Completing the square for a quartic potential on the line

(a) A particle on the line has H = −d²/dx² + V with V = x⁴/4 + x²/2 + |x|/2 (ħ²/2m = 1). E₀ is its lowest energy. Bound E₀ from below by factorizing H, and from above by a trial state.
(b) As in (a), with V = x⁴/4 + x²/2 + |x|.
(c) As in (a), with V = x⁴/4 + x²/2 + 2|x|.

Bounds are rounded outwards (lower ones down, upper ones up). Gaps, and the percentages by which bounds miss, come from the rounded numbers as printed.

(a) The ground state has no node, so work among even states. By symmetry all formulas are written for x > 0.

For real W(x), integrating ‖ψ′ + Wψ‖² by parts gives H = A†A + U, with A = d/dx + W and U = V + W′ − W² (W(0) = 0 leaves no boundary term). As A†A ≥ 0, E₀ ≥ inf U, and a number lies under U if the difference can be written with no negative term.

With W = ax, U = x⁴/4 + (1/2 − a²)x² + x/2 + a, and inf U is largest near a = 1.12. For W = 111x/100,
  W′ = 111/100 and W² = 12321x²/10000
  U = x⁴/4 − 7321x²/10000 + x/2 + 111/100
  U − 111/100 = x⁴/4 − 7321x²/10000 + x/2 = x(x − 1)²(x/4 + 1/2) + 179x²/10000 ≥ 0
so E₀ ≥ 111/100 = 1.11.

Upper bound. The mean energy of any trial state is at least E₀. The state ψ = e^(−a²x²/2) has ⟨xⁿ⁺²⟩/⟨xⁿ⟩ = (n + 1)/(2a²) and ⟨x⟩ = 1/(√π·a), and kinetic energy a²/2. So ⟨H⟩ = a²/2 + 3/(16a⁴) + 1/(4a²) + 1/(2√π·a), which has a minimum near a = 1.09, and a = 11/10 gives E₀ ≤ 121/200 + 1875/14641 + 25/121 + 5/(11√π) < 1.1962.

So 1.1100 ≤ E₀ ≤ 1.1962, a gap of 7.2% of the zero-point energy. Numerically (uncertified) E₀ ≈ 1.19383. On the same scale the lower bound misses it by 7.0%, and the upper by 0.20%. In the numerical state, ⟨A†A⟩ makes up 5% of E₀ − 111/100 and ⟨U − 111/100⟩ the other 95%.

(b) With W = ax, U = x⁴/4 + (1/2 − a²)x² + x + a, and inf U is largest near a = 1.30. For W = 13x/10,
  W′ = 13/10 and W² = 169x²/100
  U = x⁴/4 − 119x²/100 + x + 13/10
  U − 13/10 = x⁴/4 − 119x²/100 + x = x(x − 5/4)²(x/4 + 4159/8000) + (841/8000)x(x − 155/116)² ≥ 0
so E₀ ≥ 13/10 = 1.3.

With W = bx² + ax, U = (1/4 − b²)x⁴ − 2abx³ + (1/2 − a²)x² + (2b + 1)x + a, and inf U is largest near a = 1.35 and b = −0.156. For W = 27x/20 − 3x²/20,
  W′ = 27/20 − 3x/10 and W² = 9x⁴/400 − 81x³/200 + 729x²/400
  U = 91x⁴/400 + 81x³/200 − 529x²/400 + 7x/10 + 27/20
  U − 27/20 = 91x⁴/400 + 81x³/200 − 529x²/400 + 7x/10 = x(x − 1)²(91x/400 + 11/80) + (289/400)x(x − 15/17)² ≥ 0
so E₀ ≥ 27/20 = 1.35.

Upper bound. The state ψ = e^(−a²x²/2) has ⟨xⁿ⁺²⟩/⟨xⁿ⟩ = (n + 1)/(2a²) and ⟨x⟩ = 1/(√π·a), and kinetic energy a²/2. So ⟨H⟩ = a²/2 + 3/(16a⁴) + 1/(4a²) + 1/(√π·a), which has a minimum near a = 1.14, and a = 9/8 gives E₀ ≤ 81/128 + 256/2187 + 16/81 + 8/(9√π) < 1.449.

So 1.350 ≤ E₀ ≤ 1.449, a gap of 6.8% of the zero-point energy. Numerically (uncertified) E₀ ≈ 1.4473. On the same scale the lower bounds 1.300 and 1.350 miss it by 10% and 6.7%, and the upper by 0.12%. In the numerical state, and for the last W, ⟨A†A⟩ makes up 7% of E₀ − 27/20 and ⟨U − 27/20⟩ the other 93%.

(c) With W = ax, U = x⁴/4 + (1/2 − a²)x² + 2x + a, and inf U is largest near a = 1.55. For W = 3x/2,
  W′ = 3/2 and W² = 9x²/4
  U = x⁴/4 − 7x²/4 + 2x + 3/2
  U − 3/2 = x⁴/4 − 7x²/4 + 2x = x(x − 3/2)²(x/4 + 167/224) + (1/224)x(x − 17/2)² ≥ 0
so E₀ ≥ 3/2 = 1.5.

With W = bx² + ax, U = (1/4 − b²)x⁴ − 2abx³ + (1/2 − a²)x² + (2b + 2)x + a, and inf U is largest near a = 1.79 and b = −0.427. For W = 9x/5 − 11x²/25,
  W′ = 9/5 − 22x/25 and W² = 121x⁴/625 − 198x³/125 + 81x²/25
  U = 141x⁴/2500 + 198x³/125 − 137x²/50 + 28x/25 + 9/5
  U − 53/30 = x(x − 5/6)²(141x/2500 + 839/500) + (7/400)(x − 4/3)² + x/720 + 1/450 ≥ 0
so E₀ ≥ 53/30 > 1.7666.

Upper bound. The state ψ = e^(−a²x²/2) has ⟨xⁿ⁺²⟩/⟨xⁿ⟩ = (n + 1)/(2a²) and ⟨x⟩ = 1/(√π·a), and kinetic energy a²/2. So ⟨H⟩ = a²/2 + 3/(16a⁴) + 1/(4a²) + 2/(√π·a), which has a minimum near a = 1.24, and a = 5/4 gives E₀ ≤ 25/32 + 48/625 + 4/25 + 8/(5√π) < 1.9208.

So 1.7666 ≤ E₀ ≤ 1.9208, a gap of 8.0% of the zero-point energy. Numerically (uncertified) E₀ ≈ 1.91946. On the same scale the lower bounds 1.5000 and 1.7666 miss it by 22% and 8.0%, and the upper by 0.070%. In the numerical state, and for the last W, ⟨A†A⟩ makes up 9% of E₀ − 53/30 and ⟨U − 53/30⟩ the other 91%.